Pairing of 54 active spin-½ atoms in shells of a circular trap: quasi-spin bounds

Above four frozen levels, the model keeps five levels at ε = 0, 1, 2, 3, 4 (in model units), with room for Ω = 5, 6, 7, 8, 9 time-reversed pairs. All 54 spin-½ atoms are paired (seniority 0). With p_j pairs in level j, and S₊ = Σ S_j₊ creating a pair in any state,
H = 2 p₂ + 4 p₃ + 6 p₄ + 8 p₅ − G S₊S₋, G = 0.06.
Bound the lowest energy E in this sector.

Bounds are rounded outwards (lower ones down, upper ones up), and the terms that go into them to the safe side. Gaps come from the printed numbers, unless stated otherwise.

The levels are quasi-spins 5/2, 3, 7/2, 4, 9/2, with S_j₊S_j₋ = p_j(Ω_j − p_j + 1). The Fermi sea p = (5, 6, 7, 8, 1) gives E ≤ 96 − 0.06·(5·1 + 6·1 + 7·1 + 8·1 + 1·9) = 93.9. The total quasi-spin is ≤ 35/2, so its Casimir gives S₊S₋ ≤ 27·9 = 243 and E ≥ 96 − 0.06·243 = 81.42. The state φ that attains 243 fills each level to 27/35, and has energy (27/35)·160 − 14.58 ≤ 108.849.

Schur complement. The state φ draws 27 of 35 places without replacement, so its energy variance is (27·8/34)·[1000/35 − (160/35)²] ≤ 48.7491. Orthogonal to φ the quasi-spin is ≤ 33/2, so S₊S₋ ≤ 26·8 and H ≥ 96 − 0.06·208 = 83.52. With φ's energy rounded down, the lower root of (108.8485 − E)(83.52 − E) = 48.7491 gives E ≥ 81.722.

Two-level pieces. Write H as a sum of four pieces, each with one step of the spectrum and a share of G, so that E is at least the sum of their minima. With q pairs above level k, a piece is tridiagonal in q, for two quasi-spins that Perron–Frobenius makes maximal.
k | piece | quasi-spins | q | lowest ≥
1 | 2 q − 0.0006 S₊S₋ | 5/2, 15 | 22 to 27 | 43.8780
2 | 2 q − 0.0006 S₊S₋ | 11/2, 12 | 16 to 24 | 31.9067
3 | 2 q − 0.0174 S₊S₋ | 9, 17/2 | 9 to 17 | 16.0305
4 | 2 q − 0.0414 S₊S₋ | 13, 9/2 | 1 to 9 | −0.5215
Piece 1 has diagonal (43.8782, 45.8848, 47.8938, 49.9052, 51.919, 53.9352) and off-diagonal −0.0006·(√920, √1344, √1350, √1040, √540). Shifted by −43.8780, its pivots are 0.000200, 0.351, 4.01, 6.03, 8.04, 10 > 0.
Summing all four, E ≥ 91.293.

Barta. No off-diagonal element of H is positive, so E is at least the least local energy Hψ/ψ of any ψ > 0. With the amplitude Π x_j^p_j on each placement of the 27 pairs, Hψ/ψ = Σ 2ε_j p_j − G[27 + (Σ p_j/x_j)(Σ (Ω_j − p_j) x_j)]. For x = 1, 0.773, 0.547, 0.32, 0.0932, the five lowest of the 474 fillings p and the highest are
(5, 6, 7, 0, 9): 112 − 0.06·(27 + 122.1256·2.56) ≥ 91.621
(5, 6, 7, 8, 1): 96 − 0.06·(27 + 61.2887·0.7456) ≥ 91.638
(5, 5, 0, 8, 9): 130 − 0.06·(27 + 133.0349·4.602) ≥ 91.646
(3, 0, 7, 8, 9): 148 − 0.06·(27 + 137.3636·6.638) ≥ 91.670
(0, 3, 7, 8, 9): 154 − 0.06·(27 + 138.2446·7.319) ≥ 91.671
(1, 6, 7, 8, 5): 128 − 0.06·(27 + 100.2072·4.3728) ≥ 100.088
So E ≥ 91.621.

Cauchy–Schwarz. Here the hole ordering S₊S₋ = S₋S₊ + 19 does better. With weights w = 0.0393, 0.0639, 0.1157, 0.2945, 0.4866 of sum 1, S₋S₊ ≤ Σ S_j₋S_j₊/w_j, so H ≥ Σ f_j(p_j) − 1.14 with convex f_j:
f₁ = −(0.06/0.0393)(p + 1)(5 − p), increments −4.580, −1.527, 1.527, 4.580, 7.634
f₂ = 2 p − (0.06/0.0639)(p + 1)(6 − p), increments −1.756, 0.122, 2.000, 3.878, 5.756, 7.634
f₃ = 4 p − (0.06/0.1157)(p + 1)(7 − p), increments 1.407, 2.444, 3.481, 4.519, 5.556, 6.593, 7.630
f₄ = 6 p − (0.06/0.2945)(p + 1)(8 − p), increments 4.778, 5.185, 5.593, 6.000, 6.407, 6.815, 7.222, 7.630
f₅ = 8 p − (0.06/0.4866)(p + 1)(9 − p), increments 7.137, 7.383, 7.630, 7.877, …, 9.110
The 27 smallest increments end at 7.630 (next: 7.634) and give p = (4, 5, 7, 8, 3), so E ≥ −7.6336 + 4.3661 + 28 + 48 + 21.0406 − 1.14 ≥ 92.633.

The projected BCS state (S₁₊ + 0.74 S₂₊ + 0.48 S₃₊ + 0.23 S₄₊ + 0.038 S₅₊)²⁷|0⟩/27! has a squared norm of about 1.88×10⁻¹⁸, the t²⁷ coefficient of (1 + t)⁵ (1 + 0.5476 t)⁶ (1 + 0.2304 t)⁷ (1 + 0.0529 t)⁸ (1 + 0.001444 t)⁹. It has ⟨p⟩ ≈ 4.98, 5.96, 6.88, 7.41, 1.78 and, from unrounded values, Σ 2ε_j⟨p_j⟩ ≤ 98.11038 and ⟨S₊S₋⟩ ≥ 86.44564, so E ≤ 98.11038 − 0.06·86.44564 ≤ 92.9237. Barta's least and greatest local energies Hψ/ψ for a converged ψ > 0 (474 components, 20 ms) give 92.8981 ≤ E ≤ 92.8982, with ⟨p⟩ ≈ 4.98, 5.95, 6.87, 7.39, 1.80. That upper bound is a gain of 1.0018 on the sea, of which this projected state misses 2.5%.

The column G = 0.06 gives the gap from each lower bound above to 92.8982, as a share of that gain. The other two use their own gains, and retuned, unrounded bounds.
method | G = 0.015 | G = 0.06 | G = 0.24 | time
Casimir | 10000% | 1146% | 79% | <1 ms
Schur | 13817% | 1116% | 57% | <1 ms
two-level pieces | 100% | 160% | 8.9% | 0.2 s
Barta | 310% | 127% | 4.1% | 80 ms
Cauchy–Schwarz | 0.13% | 26% | 20% | 70 ms